Moment hierarchy for the spin-1/2 Heisenberg model on the diamond lattice

Spins 1/2 sit on the infinite diamond lattice. Its 3D cell has two sites (A1, A2), and A2(1,0,0) is A2 shifted by (1,0,0) cells. Each cell's four bonds are equivalent, with J = 1: A1–A2, A1–A2(1,0,0), A1–A2(0,1,0), A1–A2(0,0,−1).
H = Σ J Sᵢ·Sⱼ counts each bond once, with ħ = 1. Bound the ground-state energy per site, e.

Bounds and proved ranges are rounded outwards (lower ends down, upper ends up), and a tiny safety margin can shift even round values. Gaps and percentages come from the printed numbers.

Let c be the mean of ⟨S·S⟩ over the bonds. Then e = 2c. Squares give a first bound. Their four-spin terms cancel by S×S = iS, and an unbonded pair is given its extreme S·S.
Let S be A1's spin, and L the sum over A2, A2(1,0,0), A2(0,1,0), A2(0,0,−1). For U = −3S − 0.5 L + iS×L and V = 1.5 + S·L,
  0 ≤ U†·U + V² = 9 + 10S·L + L².
On average S·L = 4c and L² ≤ 6, so 40c ≥ −15.
Multiplying by 0.05 gives e ≥ −0.7500.

Any state bounds e from above. These repeat a unit along the given cell vectors, perhaps with commuting or disjoint gates on top, so that interval arithmetic can evaluate them on the infinite lattice.
optimized unit | repeated by | e ≤
two unentangled spins | (1,0,0) (0,1,0) (0,0,1) | −0.5 + 10⁻⁶
two spins with 4 commuting gates exp(−iθSᶻSᶻ), one a bond, in local axes | (1,0,0) (0,1,0) (0,0,1) | −0.6394
one 16-site cluster | (2,0,0) (1,0,2) (1,−2,0) | −0.5980
one 14-site cluster joined by three 4-site and one 2-site gate | (2,−1,0) (1,0,2) (0,2,1) | −0.6457

The matrix ⟨P†Q⟩ over any list of operators is positive semidefinite in every state. A ground state averaged over symmetries keeps its energy, so entries can be equated under translations and 48 point operations, and many vanish or coincide by spin symmetries and time reversal. Optimizing over the remaining entries, or moments, is a semidefinite program, whose dual certificate is verified in interval arithmetic. The list is centred on A1, with 1 included, and reach is the sum of an operator's sites' distances from the centre, in bonds. For example, with A1, A2, A2(1,0,0) as sites 0 to 2, the matrix's real part, summed over components, includes
P \ Q | S₀ | S₁ | S₂ | iS₀×S₁ | iS₀×S₂
S₀ | 3/4 | c | c | −c | −c
S₁ | c | 3/4 | ⟨S₁·S₂⟩ | c | 0
S₂ | c | ⟨S₁·S₂⟩ | 3/4 | 0 | c
iS₀×S₁ | −c | c | 0 | 3/8 − (1/2)c | (1/2)⟨S₁·S₂⟩
iS₀×S₂ | −c | 0 | c | (1/2)⟨S₁·S₂⟩ | 3/8 − (1/2)c

rung | operators added (how many) | moments | e ≥ | relative gap to −0.6457 | seconds
1 | Sᵢ to reach 1 (5) | 2 | −1.5001 | 132% | <0.1
2 | Sᵢ to reach 5 (147) | 51 | −1.5001 | 132% | 0.2
3 | Sᵢ·Sⱼ on bonds to reach 9 (220) | 148 | −1.0001 | 55% | 1
4 | Sᵢ×Sⱼ on bonds to reach 5 (52) | 192 | −0.6968 | 7.9% | 2
5 | rank-2 SᵢSⱼ on bonds to reach 9 (220) | 342 | −0.6968 | 7.9% | 3
6 | products of spins two steps apart to reach 2 (54) | 604 | −0.6851 | 6.1% | 4
7 | three-spin products to reach 3 (72) | 761 | −0.6806 | 5.4% | 4
8 | Sᵢ·Sⱼ on bonds to reach 11 (368); Sᵢ×Sⱼ on bonds to reach 9 (220); rank-2 SᵢSⱼ on bonds to reach 11 (368); three-spin products to reach 5 (120) | 1273 | −0.6765 | 4.8% | 21
Rank 2 is the symmetric traceless part of the tensor product, and pairs two steps apart get all three products. Three-spin products live on connected triples, as Sᵢ(Sⱼ·Sₖ) and Sᵢ·(Sⱼ×Sₖ). The levels of a four-arm star require 4c ≥ −1.5, but rungs 1, 2 and 3 have −3.000, −3.000 and −2.000. Rung 4 has −1.394.

Starting from rung 7's −0.6806, each group of operators is either dropped or extended by one shell, and the extensions' gains were used to choose rung 8:
operators | e ≥ if dropped | next reach (how many) | moments | e ≥ if extended
Sᵢ | −0.6930 | 6 (239) | 888 | −0.6800
Sᵢ·Sⱼ on bonds | −0.6806 | 11 (368) | 881 | −0.6805
Sᵢ×Sⱼ on bonds | −0.6933 | 7 (112) | 761 | −0.6779
rank-2 SᵢSⱼ on bonds | −0.6806 | 11 (368) | 1118 | −0.6806
products of spins two steps apart | −0.6838 | 4 (234) | 1112 | −0.6785
three-spin products | −0.6851 | 5 (120) | 916 | −0.6793
Dropping Sᵢ×Sⱼ on bonds costs most, 0.0127 or 36% of that rung's gap. Of the extensions that were run, that of Sᵢ×Sⱼ on bonds gains most, 0.0027 or 7.7% of that rung's gap. Adding Sᵢ·Sⱼ on bonds gained 0.5 at first, but none of that is lost by dropping them now.

Rung 8 raises the −0.7500 worked out above to −0.6765, with a separate certificate that isn't printed. So −0.6765 ≤ e ≤ −0.6457, which is 0.1457 to 0.1765 below the unentangled state's −0.5. Quantum Monte Carlo on 1024 sites at temperature 1/40 gives an uncertified −0.6557 ± 0.0001, 68% of the way from the lower bound to the upper. Minimizing and maximizing a mean under rung 7 and e ≤ −0.6457 bounds it too.
symmetry-averaged mean | rung 8, uncertified | proved range
S·S on A1–A1(1,0,0) (2 steps) | 0.189 | 0.119 to 0.236
S·S on A1–A2(1,1,0) (3 steps) | −0.182 | −0.256 to −0.062
S·S on A1–A2(−1,0,0) (3 steps) | −0.174 | −0.260 to −0.020
S·S on A1–A1(1,1,1) (4 steps) | 0.178 | ≥ −0.004
S·S on A1–A1(1,1,0) (4 steps) | 0.171 | ≥ −0.003

At other values of the spin S, rung 7 and a state with commuting gates, its repeating unit and angles chosen afresh for each row, give these bounds, beside the rung's uncertified means, all divided by S²:
S | e/S² ≥ | e/S² ≤ | relative gap | c | S·S on A1–A1(1,0,0)
1 | −2.3345 | −2.2649 | 3.1% | −1.17 | 0.87
3/2 | −2.2158 | −2.1734 | 2.0% | −1.11 | 0.91
2 | −2.1591 | −2.1288 | 1.4% | −1.08 | 0.94
5/2 | −2.1259 | −2.1024 | 1.1% | −1.06 | 0.95
3 | −2.1041 | −2.0850 | 0.92% | −1.05 | 0.96